Model of an ion on its second red and first blue sidebands: second level of a sector

A doublet (σz = ±1, σ₊ = σ₋† = |↑⟩⟨↓|) couples to an untruncated oscillator a. In units of a's quantum,
H = a†a + 0.25σz + 0.2(a²σ₊ + a†²σ₋) + 0.4(a†σ₊ + aσ₋).
Enclose the second-lowest eigenvalue E among the states that H connects to |0,↓⟩ (no quanta).

Bounds, which may include a small safety margin, are rounded outwards (lower ones down, upper ones up). Gaps and percentage errors come from the printed numbers.

a²σ₊ annihilates |0,↓⟩, and a†σ₊ and a†²σ₋ alternately generate |0,↓⟩, |1,↑⟩, |3,↓⟩, |4,↑⟩, |6,↓⟩, …. In this chain d(n) = ⟨n|H|n⟩ and β(n) = ⟨n−1|H|n⟩², counting sites from 0.
|3j,↓⟩: d(2j) = 3j − 0.25, β(2j) = 0.04(3j)(3j−1).
|3j+1,↑⟩: d(2j+1) = (3j+1) + 0.25 = 3j + 1.25, β(2j+1) = 0.16(3j+1).
Thus d = −0.25, 1.25, 2.75, 4.25, 5.75, 7.25, 8.75, 10.25, … and β = 0, 0.16, 0.24, 0.64, 1.2, 1.12, 2.88, 1.6, ….

For any weight q > 0, a link can lower the energy by at most qψ(n)² + (β/q)ψ(n−1)², by a completed square. So H ≥ diag R, with R(n) = d(n) − q(n) − β(n+1)/q(n+1) and q(0) = 0. For the tail, q(2j) = 0.64(3j) and q(2j+1) = 0.64(3j+1) give
R(2j) = 3j − 0.25 − 0.64(3j) − 0.25 = 1.08j − 0.5,
R(2j+1) = 3j + 1.25 − 0.64(3j+1) − 0.0625(3j+2) = 0.8925j + 0.485.
Beyond site 4, R(n) ≥ R(5) = 2.27 ≥ x = 1.181, so there the pivots of H − x, eliminated inwards by p(n) = d(n) − x − β(n+1)/p(n+1), are at least q(n). From q(5) = 4.48, rounding down:
p(4): 4.569 − 1.12/4.48 → 4.319
p(3): 3.069 − 1.2/4.319 → 2.791
p(2): 1.569 − 0.64/2.791 → 1.339
p(1): 0.069 − 0.24/1.339 → −0.111
p(0): −1.431 + 0.16/0.111 → 0.01
With one negative pivot, Sylvester's law of inertia allows at most one level below x, so E ≥ 1.181.

Cutting the chain after site 4 can only raise each level (Ritz). At x = 1.183, rounding up:
p(4): 4.567 → 4.567
p(3): 3.067 − 1.2/4.567 → 2.805
p(2): 1.567 − 0.64/2.805 → 1.339
p(1): 0.067 − 0.24/1.339 → −0.112
p(0): −1.433 + 0.16/0.112 → −0.004
Two are negative, so E < 1.183.

Likewise, with more digits and enough sites to converge, for levels 1 to 3:
level | uncoupled | lower | upper
1 | −0.25 | −0.3550 | −0.3549
2 | 1.25 | 1.1823 | 1.1824
3 | 2.75 | 2.4851 | 2.4852
Levels 2 and 3 stay at least 1.30 apart.

Levels 1 to 3 have the mean spacing D ≈ 1.42. Each row is a separate certificate, whose pivots keep more digits than the worked ones.
last site kept | lower (pivots) | upper (chain cut there) | gap/D | time
1 | 0.58 (tail) | 1.36 | 0.55 | 4 ms
2 | 1.180 | 1.205 | 0.018 | 3 ms
3 | 1.1820 | 1.1847 | 0.0019 | 3 ms
4 | 1.18236 | 1.18250 | 9.9e-5 | 4 ms
6 | 1.18239155 | 1.18239181 | 1.8e-7 | 5 ms
7 | 1.182391616 | 1.182391632 | 1.1e-8 | 3 ms
(tail): set by the least R further out.

The uncertified eigenvector's largest weights are 81.7% on |1,↑⟩, 10.9% on |3,↓⟩ and 6.4% on |0,↓⟩, with ⟨a†a⟩ ≈ 1.19 and ⟨σz⟩ ≈ 0.652. Second-order perturbation theory about site 1 gives 1.25 + 0.16/1.5 − 0.24/1.5 ≈ 1.197, which is too high by 1.0% of D.